Consistent marginals for the spin-1 XYZ J₁–J₂ chain with biquadratic exchange

Each site n ∈ ℤ has a spin Sₙ of length 1 (ħ = 1), and

H = Σₙ [−SˣₙSˣₙ₊₁ − 0.5 (SʸₙSʸₙ₊₁ + SˣₙSˣₙ₊₂) − 0.2 SᶻₙSᶻₙ₊₁ − 0.25 [SʸₙSʸₙ₊₂ + (Sₙ·Sₙ₊₁)²] − 0.1 SᶻₙSᶻₙ₊₂].

Bound the ground-state energy per site, e, by requiring a cluster's density matrix to look translation invariant.

Gaps and percentages come from the printed, rounded numbers, unless stated otherwise.

On S₁…S₄, sharing each term equally among its copies gives

K = −(1/3) (Sˣ₁Sˣ₂ + Sˣ₂Sˣ₃ + Sˣ₃Sˣ₄) − (1/6) (Sʸ₁Sʸ₂ + Sʸ₂Sʸ₃ + Sʸ₃Sʸ₄) − (1/15) (Sᶻ₁Sᶻ₂ + Sᶻ₂Sᶻ₃ + Sᶻ₃Sᶻ₄) − (1/4) (Sˣ₁Sˣ₃ + Sˣ₂Sˣ₄) − (1/8) (Sʸ₁Sʸ₃ + Sʸ₂Sʸ₄) − (1/20) (Sᶻ₁Sᶻ₃ + Sᶻ₂Sᶻ₄) − (1/12) [(S₁·S₂)² + (S₂·S₃)² + (S₃·S₄)²],

whose translates add up to H. The sectors of K begin at −1.761612 for even parity of the number of steps down from all spins up and −1.761172 for odd. So e ≥ −1.76162 (bounds are verified and rounded outwards). Averaged over translations, the true state has the same reduced density matrix (marginal) on S₁S₂S₃ and S₂S₃S₄, and minimizing ⟨K⟩ under that condition raises the bound to −1.76032. To see what matters, each row below requires one more operator to have the same mean on all its copies in the cluster. Each was picked for its gain and simplicity, from up to 13 tried at that step.

operator | copies' means in the previous optimal density matrix | e ≥ | part of the full gain so far | lost if only this row is dropped (from unrounded values)
SˣₙSˣₙ₊₁ | 0.989, 0.986, 0.989 | −1.76048 | 88% | 95%
(Sᶻₙ)² | 0.486, 0.498, 0.498, 0.486 | −1.76035 | 98% | 10%
SʸₙSʸₙ₊₁ | 0.052, 0.056, 0.052 | −1.76034 | 98% | 1%

The multipliers of these conditions add terms that cancel between translates. Rounded, they give the certificate

K′ = 0.02 Sˣ₁Sˣ₂ − 1.04 Sˣ₂Sˣ₃ + 0.02 Sˣ₃Sˣ₄ − 0.17 Sʸ₁Sʸ₂ − 0.16 Sʸ₂Sʸ₃ − 0.17 Sʸ₃Sʸ₄ − 0.07 Sᶻ₁Sᶻ₂ − 0.06 Sᶻ₂Sᶻ₃ − 0.07 Sᶻ₃Sᶻ₄ − 0.25 Sˣ₁Sˣ₃ − 0.25 Sˣ₂Sˣ₄ − 0.125 Sʸ₁Sʸ₃ − 0.125 Sʸ₂Sʸ₄ − 0.05 Sᶻ₁Sᶻ₃ − 0.05 Sᶻ₂Sᶻ₄ − 0.08 (S₁·S₂)² − 0.09 (S₂·S₃)² − 0.08 (S₃·S₄)² − 0.01 (Sᶻ₁)² + 0.01 (Sᶻ₂)² + 0.01 (Sᶻ₃)² − 0.01 (Sᶻ₄)².

The sectors of K′ begin at −1.760354 for even parity and −1.759912 for odd. So e ≥ −1.76036. The last row's −1.76034 uses the multipliers before rounding, and the full −1.76032 uses all the conditions, in separate certificates.

Matrix-product states of bond dimension χ give e ≤ −1.75700 (χ = 2) and −1.75713 (χ = 4 to 32). The best product state found has −1.75000, so the correlation energy is about 0.00713. The table's three lower bounds impose no condition, equal means for the terms of H, and equal marginals. The gap from the third to −1.75713 is given relative to the correlation energy.

cluster | states | no condition | terms of H | marginals | gap | time
S₁S₂S₃ | 27 | −1.769 | −1.769 | −1.769 | 166% | 0.4 s
S₁…S₄ | 81 | −1.76162 | −1.76034 | −1.76032 | 45% | 0.07 s
S₁…S₅ | 243 | −1.7599 | −1.75801 | −1.75799 | 12% | 1 s

Hence −1.75799 ≤ e ≤ −1.75713. The lower bound comes from the marginals on S₁…S₅, by a separate certificate that is not printed. On S₁…S₅, operators outside H close 2% of the gap left at −1.75801.

uncertified mean | optimum on 4 spins | on 5 | trial state
SˣₙSˣₙ₊₁ | 0.989 | 0.992 | 0.994
SʸₙSʸₙ₊₁ | 0.053 | 0.044 | 0.040
SᶻₙSᶻₙ₊₁ | −0.043 | −0.038 | −0.036
SˣₙSˣₙ₊₂ | 0.989 | 0.991 | 0.993
SʸₙSʸₙ₊₂ | 0.051 | 0.030 | 0.022
SᶻₙSᶻₙ₊₂ | −0.042 | −0.022 | −0.018
(Sₙ·Sₙ₊₁)² | 1.001 | 1.001 | 1.001
(Sᶻₙ)² | 0.497 | 0.498 | 0.499

The optimum has entropy under 0.01 bits on S₁…S₄ but 1.05 on S₁S₂S₃, a drop that no translation-invariant state can have. On S₁…S₅ the drop is 1.0 bits.

With coefficient g on O = (Sₙ·Sₙ₊₁)², equal marginals within S₁…S₄ and freshly optimized trial states with χ ≤ 16 give:

g | e ≥ | e ≤ | product state | gap | ⟨O⟩ at the optimum | in the trial state
−0.125 | −1.6352 | −1.6320 | −1.6250 | 46% | 1.001 | 1.001
−0.25 | −1.76032 | −1.75713 | −1.75000 | 45% | 1.001 | 1.001
−0.375 | −1.8855 | −1.8822 | −1.8750 | 46% | 1.002 | 1.001
−0.5 | −2.0108 | −2.0074 | −2.0000 | 46% | 1.002 | 1.002
−0.75 | −2.2616 | −2.2581 | −2.2500 | 43% | 1.005 | 1.004